The magnetization curve of the spin-(3/2, ½, ½, ½) Heisenberg checkerboard ladder

Each cell n ∈ ℤ has spins aₙ, bₙ, cₙ and dₙ of lengths 3/2, ½, ½ and ½ (ħ = 1), and

H = H₀ − h Sᶻ_total, with H₀ = Σₙ [aₙ·cₙ + bₙ·dₙ + cₙ·aₙ₊₁ + dₙ·bₙ₊₁ + aₙ·bₙ + cₙ·dₙ + aₙ·dₙ + bₙ·cₙ].

Bound M, the ground state's Sᶻ per cell, for h ≥ 0.

Bounds on energies, M and h are rounded outwards (lower ones down, upper ones up). Widths come from the printed bounds.

Let e(h) be the ground-state energy per cell. At h = 4, the translates of

K = a₂·c₂ + b₂·d₂ + c₂·a₃ + d₁·b₂ + a₂·b₂ + c₂·d₂ + a₂·d₂ + b₂·c₂ − 2.5 aᶻ₂ − 1.5 aᶻ₃ − 4 bᶻ₂ − 4 cᶻ₂ − 0.75 dᶻ₁ − 3.25 dᶻ₂

add up to H. The lowest sectors of K begin at −7.982 for total Sᶻ = 2 (32 states), −8.768 for 3 (17), −8.832 for 4 (6) and −8 for 5 (1). So e(4) ≥ −8.832.

Below, L ≤ e comes in the same way from clusters of up to ten spins, with optimized weights. These are separate certificates, which are not printed, and L(4) = −8.5915 improves on the bound from K. A matrix-product state with ⟨H₀⟩ ≤ ε and magnetization m (both rounded safely) gives e ≤ U = ε − hm, rounded up. Reversing all spins shows that M ≥ 0 for h > 0. A ground state at h is a trial state at h′, so (h′ − h)M ≤ U(h) − L(h′), and the best h′ on each side gives the last column. A cluster certificate proves M = 3 for h > 5.001.

h | ε | m | U | L | proved M
0 | −3.6178 | 0 | −3.6178 | −3.66 | within ±0.29
0.4 | −3.4591 | 0.5 | −3.6591 | −3.732 | 0 to 0.80
0.8 | −3.2754 | 0.7997 | −3.9151 | −3.978 | 0.45 to 1.04
1.2 | −3.1019 | 1 | −4.3019 | −4.346 | 0.80 to 1.09
1.6 | −3.1019 | 1 | −4.7019 | −4.744 | 0.90 to 1.18
2 | −2.9275 | 1.088 | −5.1035 | −5.17001 | 0.94 to 1.37
2.4 | −2.3173 | 1.3668 | −5.5976 | −5.649 | 1.06 to 1.62
2.8 | −1.4421 | 1.7004 | −6.2032 | −6.244 | 1.38 to 1.99
3.2 | −0.5846 | 2 | −6.9846 | −6.997 | 1.85 to 2.01
3.6 | −0.5846 | 2 | −7.7846 | −7.7891 | 1.969 to 2.018
4 | −0.5846 | 2 | −8.5846 | −8.5915 | 1.98 to 2.24
4.4 | 0.9098 | 2.3546 | −9.4504 | −9.48 | 2.14 to 2.56
4.8 | 2.2387 | 2.6429 | −10.4472 | −10.473 | 2.41 to 2.89
5.2 | 4 | 3 | −11.6 | −11.6 | 3

The trial states stay at m ≈ 1 (1/3 of saturation) from h = 1.2 to 1.6, but with U − L up to 0.0441 there, M is held only loosely. The trial state at h = 1.2 has, averaged over n, ⟨aᶻₙ⟩ = 1.250, ⟨bᶻₙ⟩ = −0.043, ⟨cᶻₙ⟩ = −0.322, ⟨dᶻₙ⟩ = 0.115, ⟨aₙ·cₙ⟩ = −0.737, ⟨bₙ·dₙ⟩ = −0.085, ⟨cₙ·aₙ₊₁⟩ = −1.028, ⟨dₙ·bₙ₊₁⟩ = −0.586, ⟨aₙ·bₙ⟩ = −0.480, ⟨cₙ·dₙ⟩ = −0.194, ⟨aₙ·dₙ⟩ = −0.008 and ⟨bₙ·cₙ⟩ = 0.016.

The trial energy −0.5846 − 2h exceeds L(3.2) by at most 0.0124 and L(4) by at most 0.0069, so 2 − 0.0124/(h − 3.2) ≤ M ≤ 2 + 0.0069/(4 − h) in between. For 3.4 ≤ h ≤ 3.8, this keeps M within 1.938 to 2.035, where 2 is 2/3 of saturation. The trial state at h = 3.2 has, averaged over n, ⟨aᶻₙ⟩ = 1.391, ⟨bᶻₙ⟩ = 0.468, ⟨cᶻₙ⟩ = −0.320, ⟨dᶻₙ⟩ = 0.461, ⟨aₙ·cₙ⟩ = −0.715, ⟨bₙ·dₙ⟩ = 0.246, ⟨cₙ·aₙ₊₁⟩ = −0.962, ⟨dₙ·bₙ₊₁⟩ = 0.190, ⟨aₙ·bₙ⟩ = 0.625, ⟨cₙ·dₙ⟩ = −0.342, ⟨aₙ·dₙ⟩ = 0.656 and ⟨bₙ·cₙ⟩ = −0.282.

At h = 3.6, the rows 3.2 and 4 give (−6.997 + 7.7846)/0.4 ≤ M ≤ (−7.7846 + 8.5915)/0.4. That interval depends on the cluster (a run of sites in the order a₁, b₁, c₁, d₁, a₂, …) as follows.

best of up to three clusters of each length, by the sum of both L | L(3.2) | L(4) | M(3.6) | width, as a part of saturation | time
c₁…d₂ | −7.113 | −8.624 | 1.67 to 2.10 | 14% | 0.06 s
c₁…a₃ | −7.045 | −8.616 | 1.84 to 2.08 | 8.0% | 0.2 s
a₁…d₂ | −7.007 | −8.608 | 1.94 to 2.06 | 4.0% | 0.3 s
d₁…d₃ | −7.003 | −8.607 | 1.95 to 2.06 | 3.7% | 0.8 s
first table (up to 10 spins) | −6.997 | −8.5915 | 1.969 to 2.018 | 1.6% | 2 s

The rounded table can't prove an exactly flat plateau, but it limits how wide one can be. A state of magnetization M has ⟨H₀⟩ ≥ L + hM for every row of the first table. To be a ground state it must lie at or below every trial energy, which is possible only between the fields listed here for chosen values of M.

M | ⟨H₀⟩ ≥ | lowest h | highest h
0 | −3.66 | 0 | (−3.4591 + 3.66)/0.5 ≤ 0.41
1 | −3.144 | (−3.144 + 3.2754)/(1 − 0.7997) ≥ 0.65 | (−2.3173 + 3.144)/(1.3668 − 1) ≤ 2.26
2 | −0.5891 | (−0.5891 + 1.4421)/(2 − 1.7004) ≥ 2.84 | (0.9098 + 0.5891)/(2.3546 − 2) ≤ 4.23